30 electrons in a two-dimensional parabolic dot

N = 30 electrons have H = Σ½(pᵢ² + rᵢ²) + ΣV(rᵢⱼ) on ℝ², in oscillator units, with V = 4/r for each of 435 pair distances r. The ratio of the oscillator length to the effective Bohr radius is thus 4. E is the ground-state energy.

Bounds are rounded outwards (lower ones down, upper ones up). Gaps come from the printed numbers.

Filling shells gives 2 × 1 + 4 × 2 + 6 × 3 + 8 × 4 + 10 × 5 = 110 for V = 0, of which 109 is internal. Keeping fractions x of the internal kinetic energy and y of the trap leaves 109√(xy).

Tangent: convexity in r² gives 1/r ≥ 3/(2 × 5.1) − r²/(2 × 5.1³). Over 435 pairs that uses 30 × 4/5.1³ = 0.90463 of the trap, so E ≥ 1 + 109√0.09537 + 2610/5.1, at least 546.42.

Pairs: give them 0.7 of the kinetic energy and 0.98 of the trap, as 1.4p²/30 + 0.98r²/60 + 4/r each. Its levels are certified to be at least 1.2559 if even and 1.2579 if odd, and the Young diagram [2¹⁵] allows the most even pairs, (435 − 195)/2 = 120. So E ≥ 1 + 109√(0.3 × 0.02) + 120 × 1.2559 + 315 × 1.2579 ≥ 556.38. Giving them everything, as Hall and Post do, yields 556.07.

Onsager: centre a countercharge 30 on the centre of mass, ρ = 0, with surface density ∝ √(6.7² − ρ²). In the plane its potential is at least 22.5π(1 − ρ²/89.78)/6.7, and its self-energy is 270π/6.7. Spreading each electron on a sphere of radius 6.7/√90 costs at most √90/6.7. As field energy is positive, ΣV + 0.94009 × ½Σρᵢ² ≥ 4 × (189.902 − 42.478) up to rounding, so E ≥ 1 + 109√0.05991 + 589.696, at least 617.37.

From above, take the closed-shell determinant at internal frequency Ω. By relative quanta q, with 1/r in units of √(πΩ/2):
q | pairs | ⟨1/r⟩ | product
0 | 4215/128 | 1 | 32.930
1 | 495/4 | 1/2 | 61.875
2 | 675/16 | 1/2 | 21.094
3 | 1755/16 | 3/8 | 41.133
4 | 1875/64 | 3/8 | 10.986
5 | 495/8 | 5/16 | 19.336
6 | 105/8 | 5/16 | 4.102
7 | 315/16 | 35/128 | 5.383
8 | 315/128 | 35/128 | 0.673
The sum is 197.512, so the energy is 1 + 54.5(Ω + 1/Ω) + 990.178√Ω, and Ω = 0.22 gives E ≤ 725.16.

Relative to the shift 725.16 − 110, the gaps are 29% for the tangent, 27% for pairs and 18% for Onsager, so 617.37 ≤ E ≤ 725.16.

For other N:
N | free | tangent point | tangent bound | radius | Onsager | Ω | upper
15 | 40 | 4.1 | 168.68 | 5.4 | 174.55 | 0.26 | 221.13
29 | 105 | 5.05 | 516.14 | 6.65 | 581.07 | 0.22 | 684.70
31 | 116 | 5.15 | 577.66 | 6.8 | 654.91 | 0.22 | 767.23
60 | 312 | 6.35 | 1751.29 | 8.4 | 2107.83 | 0.2 | 2356.17